Landau levels with both Rashba and Dresselhaus coupling

An electron in the continuum plane has H = ½π² + 0.4(σ_xπ_y − σ_yπ_x) + 0.8(σ_xπ_x − σ_yπ_y) + 0.25σ_z, with π = p + 0.25(−y, x) for a field B = 0.5, Pauli matrices σ and ħ = m = e = 1. With n the Landau index, the parity (−1)ⁿσ_z is conserved. Enclose E, the third Landau level of parity +1.

Bounds, including intermediate ones, are rounded outwards (lower ones down, upper ones up). Relative gaps come from the printed numbers.

The state (n, σ_z) has energy ½(n + ½) + 0.25σ_z. The Rashba term joins (n, ↑) to (n + 1, ↓), with the squared element 2·0.5·0.4²(n + 1) = 0.16(n + 1). The Dresselhaus term joins (n, ↓) to (n + 1, ↑), with 0.64(n + 1). The sector is a chain with energies aᵢ and bonds bᵢ from i to i + 1:
i | n, spin | aᵢ | bᵢ²
0 | 0, ↑ | 0.5 | 0.16
1 | 1, ↓ | 0.5 | 1.28
2 | 2, ↑ | 1.5 | 0.48
3 | 3, ↓ | 1.5 | 2.56
4 | 4, ↑ | 2.5 | 0.8
5 | 5, ↓ | 2.5 | 3.84
6 | 6, ↑ | 3.5 | 1.12
7 | 7, ↓ | 3.5 | 5.12
8 | 8, ↑ | 4.5 | 1.44
9 | 9, ↓ | 4.5 | 6.4
10 | 10, ↑ | 5.5 | 1.76
11 | 11, ↓ | 5.5 | 7.68
12 | 12, ↑ | 6.5 | 2.08
13 | 13, ↓ | 6.5 | 8.96

Cutting the chain gives upper bounds. For lower bounds, Cauchy–Schwarz trades each bond b of the tail for shifts −w and −b²/w of its two sites. If the tail then stays above ε, there are at most as many levels below ε as negative pivots dᵢ = aᵢ − ε − bᵢ²/dᵢ₊₁.

Keep 6 sites, with w alternating between 2 and 1.1 from b₅ on. Site 6 becomes 3.5 − 1.1 − 3.84/2 ≥ 0.48, and site 7 becomes 3.5 − 2 − 1.12/1.1 ≥ 0.48. Every two sites these rise by 0.36 and 0.71. At ε = 0.47:
  d₅ = 2.03 − 2 ≈ 0.0300
  d₄ = 2.03 − 0.8/0.0300 ≈ −24.6
  d₃ = 1.03 + 2.56/24.6 ≈ 1.134
  d₂ = 1.03 − 0.48/1.134 ≈ 0.607
  d₁ = 0.03 − 1.28/0.607 ≈ −2.08
  d₀ = 0.03 + 0.16/2.08 ≈ 0.11
With two negative pivots, E ≥ 0.47. The plain cut at ε = 0.65 has
  d₅ = 1.85
  d₄ = 1.85 − 0.8/1.85 ≈ 1.41757
  d₃ = 0.85 − 2.56/1.41757 ≈ −0.95591
  d₂ = 0.85 + 0.48/0.95591 ≈ 1.35214
  d₁ = −0.15 − 1.28/1.35214 ≈ −1.0966
  d₀ = −0.15 + 0.16/1.0966 ≈ −0.0041
With three negative pivots, E ≤ 0.65.

Keep 12 sites, with w alternating between 1.5 and 0.48 from b₁₁ on. Site 12 becomes 6.5 − 0.48 − 7.68/1.5 ≥ 0.90000, and site 13 becomes 6.5 − 1.5 − 2.08/0.48 ≥ 0.66666. Every two sites these rise by 0.15 and 0.33. At ε = 0.57268:
  d₁₁ = 4.92732 − 1.5 ≈ 3.4273
  d₁₀ = 4.92732 − 1.76/3.4273 ≈ 4.4138
  d₉ = 3.92732 − 6.4/4.4138 ≈ 2.477322
  d₈ = 3.92732 − 1.44/2.477322 ≈ 3.346047
  d₇ = 2.92732 − 5.12/3.346047 ≈ 1.397156
  d₆ = 2.92732 − 1.12/1.397156 ≈ 2.125692
  d₅ = 1.92732 − 3.84/2.125692 ≈ 0.120849
  d₄ = 1.92732 − 0.8/0.120849 ≈ −4.6925
  d₃ = 0.92732 + 2.56/4.6925 ≈ 1.47287
  d₂ = 0.92732 − 0.48/1.47287 ≈ 0.601426
  d₁ = −0.07268 − 1.28/0.601426 ≈ −2.20096
  d₀ = −0.07268 + 0.16/2.20096 ≈ 0.000016
With two negative pivots, E ≥ 0.57268. The plain cut at ε = 0.57295 has
  d₁₁ = 4.92705
  d₁₀ = 4.92705 − 1.76/4.92705 ≈ 4.56983828
  d₉ = 3.92705 − 6.4/4.56983828 ≈ 2.526562804
  d₈ = 3.92705 − 1.44/2.526562804 ≈ 3.357105727
  d₇ = 2.92705 − 5.12/3.357105727 ≈ 1.401926749
  d₆ = 2.92705 − 1.12/1.401926749 ≈ 2.128149486
  d₅ = 1.92705 − 3.84/2.128149486 ≈ 0.122665475
  d₄ = 1.92705 − 0.8/0.122665475 ≈ −4.5947525
  d₃ = 0.92705 + 2.56/4.5947525 ≈ 1.48420732
  d₂ = 0.92705 − 0.48/1.48420732 ≈ 0.60364505
  d₁ = −0.07295 − 1.28/0.60364505 ≈ −2.193401
  d₀ = −0.07295 + 0.16/2.193401 ≈ −0.0000039
With three negative pivots, E ≤ 0.57295.

In exact arithmetic, with gaps relative to the cyclotron energy 0.5:
sites | first w | lower | upper | relative gap | seconds
3 | 0.88 | −0.4 | 2.3 | 5.4 | 0.03
4 | 1.6 | −0.2 | 1.3 | 3.0 | 0.03
5 | 1.1 | 0.07 | 0.68 | 1.2 | 0.03
6 | 2 | 0.47 | 0.65 | 0.36 | 0.03
8 | 1.6 | 0.568 | 0.601 | 0.066 | 0.04
10 | 1.5 | 0.5724 | 0.5770 | 0.0092 | 0.04
12 | 1.5 | 0.57268 | 0.57295 | 5.4e-4 | 0.04
15 | 0.44 | 0.57271414 | 0.57271470 | 1.1e-6 | 0.04
18 | 1.4 | 0.5727141587 | 0.5727141602 | 3.0e-9 | 0.04

The eigenstate's weights on sites 0 to 11 are about 0.6203, 0.0205, 0.0725, 0.0160, 0.0019, 0.1021, 0.0868, 0.0498, 0.0227, 0.0053, 0.0017 and 2.5e-4, with the rest further along (uncertified). The unrounded weights of all sites give ⟨σ_z⟩ ≈ 0.612.

The first three levels of each parity:
parity | level | lower | upper
+1 | 1 | −0.49970 | −0.49969
+1 | 2 | 0.05735 | 0.05736
+1 | 3 | 0.57271 | 0.57272
−1 | 1 | −0.57556 | −0.57555
−1 | 2 | −0.16319 | −0.16318
−1 | 3 | 0.40085 | 0.40086
The ground level has parity −1, and the first gap lies between 0.07585 and 0.07587, against 0.5 without spin–orbit coupling.